Quantum bond vibrations in an acyclic C₁₃H₁₅⁺ skeleton

In a Su–Schrieffer–Heeger model without Coulomb terms, 12 π electrons in all, each of spin ½, move on 13 carbon atoms, bonded along 1–2–3–4–5–6–7–8–9–10–11, 3–13, 4–12. The one-electron matrix h has −t on each of the 12 bonds, and each t is the coordinate of its own untruncated oscillator, with the potential (t − 1)²/κ and the quantum ω. In units of an unstrained bond's hopping, κ = 0.8 and ω = 0.1. Enclose the ground energy E, counted from the free oscillators' zero-point energy.

Bounds are rounded outwards (lower ones down, upper ones up), and both terms of a bond's energy are rounded so as to lower it. The tables' gaps come from the printed numbers.

At t = 1, det(x + h) = x(x¹² − 12x¹⁰ + 53x⁸ − 107x⁶ + 100x⁴ − 39x² + 5). The occupied Hückel levels are −2.125, −1.824, −1.468, −1.128, −0.691, −0.504, which give −15.480. A Lewis structure that doubles 1–2, 3–13, 4–12, 6–7, 8–9, 10–11, at t = 1.8, gives E ≤ −6·2.8 = −16.8.

At any geometry the electrons' energy is at least −tr|X| − μ, with X = h − μ, and tr|X| ≤ tr(A + XA⁻¹X)/2 for every matrix A > 0. That is quadratic in the t's, so H lies above a set of softened harmonic oscillators. For μ = 0 and a diagonal A, each atom adds −A/2. A bond gains −ct², with c the mean of 1/A on its two atoms, and its ground energy is −c/(1 − κc) + (ω/2)(√(1 − κc) − 1).
A = 2.2, as in McClelland's bound, gives E ≥ −13·1.1 − 12(0.7143 + 0.0102) = −22.994. Better, take A = 1.7 on the four atoms with one bond, 2.2 on the seven atoms with two bonds and 2.7 on the two atoms with three bonds:
two bonds of type 1–2: c = 195/374, 1 − κc = 109/187, energy −0.8945 − 0.0119
two bonds of type 1–3: c = 220/459, 1 − κc = 283/459, energy −0.7774 − 0.0108
five bonds of type 2–2: c = 5/11, 1 − κc = 7/11, energy −0.7143 − 0.0102
two bonds of type 2–3: c = 245/594, 1 − κc = 199/297, energy −0.6156 − 0.0091
one bond of type 3–3: c = 10/27, 1 − κc = 19/27, energy −0.5264 − 0.0081
So E ≥ −(4·1.7 + 7·2.2 + 2·2.7)/2 − 2·0.9064 − 2·0.7882 − 5·0.7245 − 2·0.6247 − 1·0.5345 = −22.5956.

From above, relaxing the bonds to t = 1 + κp, with p the bond order, moves the levels to −3.07, −2.74, −2.27, −1.81, −1.24, −0.98, at an elastic cost of 4.404. From the unrounded levels, that determinant gives E ≤ −19.812, and mixing in states with one phonon and one electron–hole pair gives E ≤ −19.854 (20 ms). The unrounded levels' HOMO–LUMO gap goes from 0.504 to 0.976. The tables give upper minus lower bound relative to the upper bound's gain over Hückel, here 4.374. The choice A = |X|, with μ at the Fermi level, makes the inequality exact at one geometry. At the relaxed one its diagonal is 1.66, 2.07, 2.32, 2.35, 1.85, 2.02, 1.88, 2.02, 1.87, 2.11, 1.56, 1.46, 1.54. The first two rows are worked above, and each later bound is a separate certificate with a full matrix A.
A | E ≥ | gap
a number | −22.994 | 72%
by number of bonds | −22.5956 | 63%
|X| with every t ≈ 1.51 | −27.441 | 173%
|X| at the relaxed geometry | −20.043 | 4.3%
optimized (30 ms) | −20.033 | 4.1%

At the relaxed geometry the comparison potential touches the true one and is convex, so for classical nuclei that geometry is the global minimum (to 10⁻⁶ in energy). The optimized A leaves frequencies of 0.42, 0.47, 0.50, 0.55, 0.57, 0.65, 0.70, 0.73, 0.77, 0.79, 0.80, 0.82 times ω. Against the determinant it loses 0.221, 3.6% of that in the potential's minimum and 96.4% in zero-point energy, while the phonon admixture gains 0.042. Uncertified:
bonds | Hückel p | relaxed t | mean t in the lower bound
1–2 | 0.91 | 1.76 | 1.75
2–3 | 0.41 | 1.26 | 1.27
3–4 | 0.37 | 1.24 | 1.25
3–13 | 0.83 | 1.72 | 1.70
4–5 | 0.49 | 1.35 | 1.35
4–12 | 0.77 | 1.67 | 1.65
5–6 | 0.69 | 1.58 | 1.57
6–7 | 0.61 | 1.47 | 1.47
7–8 | 0.62 | 1.48 | 1.48
8–9 | 0.68 | 1.57 | 1.56
9–10 | 0.53 | 1.37 | 1.37
10–11 | 0.83 | 1.70 | 1.69

one change | range of relaxed t | E ≥, relaxed A | E ≥, optimized A | E ≤ | gap
ω = 0.03 | as above | −19.882 | −19.881 | −19.825 | 1.3%
ω = 0.3 | as above | −20.502 | −20.436 | −19.924 | 12%
ω = 0.5 | as above | −20.961 | −20.810 | −19.984 | 18%
ω = 1 | as above | −22.108 | −21.666 | −20.103 | 34%
κ = 0.1 | 1.04 to 1.09 | −16.049 | −16.049 | −16.020 | 5.4%
κ = 0.2 | 1.07 to 1.18 | −16.618 | −16.617 | −16.562 | 5.1%
κ = 0.3 | 1.10 to 1.28 | −17.187 | −17.185 | −17.106 | 4.9%
κ = 1.2 | 1.33 to 2.15 | unstable | −22.333 | −22.081 | 3.8%
κ = 1.5 | 1.38 to 2.44 | unstable | −24.081 | −23.767 | 3.8%